A moment bootstrap for the Kondo lattice model on the chain at n = 7/8

Spin-½ electrons move on an infinite one-dimensional lattice. Each site i also has a localized spin ½, labelled i′. The bonds are j–(j+1). Each site has two bonds.

  H = −Σ_bonds t T_ij + Σ_sites J_K S_i·S_i′,

with T_ij = Σ_σ (c†_iσ c_jσ + h.c.), n_i = n_i↑ + n_i↓ and S_i the spin at i. Here t = 1 and J_K = −8. There are n = 7/8 electrons per site, and e is the ground-state energy per site. Which families of operators raise the lower bound on e most?

Bounds on e are rounded outwards (lower ones down, upper ones up). Gaps and percentages come from the rounded bounds.

For any operators O_a, the matrix ⟨O_a† O_b⟩ is positive semidefinite. The expectation values (moments) of a ground state averaged over the symmetries of H obey this. So the least energy of all symmetric moments that do, and that have the given density, is a lower bound, which a sum of squares certifies. The equation of motion
  [c_1↑, H] = −[c_0↑ + c_2↑] − 4(S_1′·σ c_1)↑
suggests which O to try, with σ the Pauli matrices.

Positive density matrices on single bonds, kept throughout, give e ≥ −2.7713. At that optimum the amplitudes g = ⟨c†_i↑ c_j↑⟩ around the unprimed orbital of a site have Σg² = 2 × 0.3575² ≈ 0.256, above Pauli's limit ⟨n↑⟩(1 − ⟨n↑⟩) = 0.438 × 0.562 ≈ 0.246. Operators are taken from windows: those of radius 0 to 4, counted in bonds, around the site 0 hold 1, 3, 5, 7 and 9 sites. Taking as O every c_i and c†_i in the largest window gives −2.7436. That optimum has Σg² = 2 × 0.3184² ≈ 0.203. The orbital is empty, spin up, spin down or doubly occupied with probabilities 0.193, 0.3695, 0.3695 and 0.068, for which Cauchy–Schwarz allows 0.3695(√0.193 + √0.068)² ≈ 0.181, so no state has these moments. Adding b_iσ = (2n_i,−σ − 1)c_iσ and S_i′ c_i gives −2.4715. With windows of radius 0, 1, 2, 3 and 4 this bound is −2.7713, −2.5219, −2.4800, −2.4726 and −2.4715.

Upper bounds come from trial states. Uncorrelated sites, filled at random so as to minimize just the on-site terms, have energy −1.75. A Fermi sea among frozen local spins (hardly any net spin) gives e ≤ −2.2013. Matrix-product states of bond dimension 16, 40 and 100 give e ≤ −2.3191, −2.3271 and −2.3286. A gap is the distance from a lower bound to −2.3286, relative to the energy −1.75 + 2.3286 = 0.5786 gained over the uncorrelated sites.

Each round now tries every remaining family and keeps the best. One-site operators fill the window of radius 3, and the others that of radius 2, which has 4 bonds. Here a pair i, j is a bond; a triple i, j, k is any three connected sites; l is two bonds from i; ñ_i = n_i − 1. Adjoints and all spin components are included, and an index may be primed. A ground state also has ⟨[H, O]⟩ = 0, which is tried for number-conserving O of low degree whose equation needs no new moments. Each entry is the rise of the rounded lower bound, in percent of the distance 0.1429 from −2.4715 to the upper bound, and 0 stands for anything under 0.05.
family | new moments at first | round 1 | round 2 | round 3 | round 4 | round 5 | round 6
{n_i, n_i², S_i S_i′, S_i, c†_i c_j} | 90 | 0.1 | 0 | 0 | 0 | 0.2 | 0.1
{c_i c_i, c_i c_j} | 15 | 0 | 0 | 0.1 | 0 | 0 | 0
ñ_i c_j | 40 | 4.3 | 3.5 | 4.5 | 1.3 | kept | kept
S_i c_j | 134 | 37.0 | kept | kept | kept | kept | kept
c†_i c_j c_j | 40 | 1.7 | 2.1 | 2.8 | 1.0 | 1.0 | kept
S_i S_j | 73 | 0 | 0 | 0 | 0 | 0 | 0
ñ_i ñ_j | 4 | 0 | 0 | 0 | 0 | 0 | 0
{c†_i b_j, b†_i b_j} | 59 | 0 | 0 | 0 | 0 | 0 | 0
S_i b_j | 134 | 8.7 | 7.8 | 10.2 | kept | kept | kept
c_i c_j c_k | 17 | 0 | 0 | 0 | 0 | 0 | 0
S_i c_l | 114 | 21.6 | 8.0 | kept | kept | kept | kept
S_i S_l | 51 | 0 | 0 | 0 | 0 | 0 | 0
⟨[H, O]⟩ = 0 | 0 | no equations | 0.1 | 0.2 | 0.1 | 0 | 0.8
Most of what ñ_i c_j offered in round 3 is also supplied by S_i b_j.

In the ladder each row adds to those above it. The last columns are some uncertified means at one optimum. Sums and limits use their unrounded values.
added | moments | largest matrix | seconds for this solve alone | lower bound | gap | S_i·S_i′ | T_ij | Σg² | its Cauchy–Schwarz limit
bonds only | 36 | 10 | <0.1 | −2.7713 | 77% | 0.168 | 1.430 | 0.256 | 0.209
c_i | 43 | 10 | <0.1 | −2.7436 | 72% | 0.184 | 1.273 | 0.203 | 0.181
{b_i, S_i′ c_i} | 85 | 27 | <0.1 | −2.4715 | 25% | 0.189 | 0.963 | 0.116 | 0.172
S_i c_j | 219 | 43 | 0.2 | −2.4186 | 16% | 0.186 | 0.934 | 0.109 | 0.179
S_i c_l | 369 | 55 | 0.4 | −2.4072 | 14% | 0.185 | 0.923 | 0.107 | 0.179
S_i b_j | 625 | 71 | 0.9 | −2.3926 | 11% | 0.184 | 0.919 | 0.106 | 0.181
ñ_i c_j | 715 | 79 | 1 | −2.3908 | 11% | 0.184 | 0.917 | 0.105 | 0.181
c†_i c_j c_j | 811 | 87 | 1 | −2.3893 | 10% | 0.184 | 0.916 | 0.105 | 0.180
⟨[H, O]⟩ = 0 | 811 | 87 | 1 | −2.3881 | 10% | 0.184 | 0.914 | 0.105 | 0.180
all the others at once | 1434 | 87 | 4 | −2.3865 | 10% | 0.184 | 0.913 | 0.104 | 0.179

From the bound −2.3881 after round 6, leaving out {b_i, S_i′ c_i} costs 0.1471; c_i costs 0.0665; S_i c_j costs 0.0276; S_i c_l costs 0.0140; S_i b_j costs 0.0072; c†_i c_j c_j costs 0.0027; ñ_i c_j costs 0.0026; ⟨[H, O]⟩ = 0 costs 0.0012.

The gap 0.0579 of the best bound splits among the terms of H by the difference of their uncertified means:
term | coefficient per site | mean in the bound | in the best trial state | part of the gap
S_i·S_i′ | −8 | 0.1842 | 0.1836 | 0.005
T_ij | −1 | 0.913 | 0.860 | 0.053

Result: −2.3865 ≤ e ≤ −2.3286, a gap of 10%. The best mean-field energy found, −2.2013, is too high by 0.1273 to 0.1852.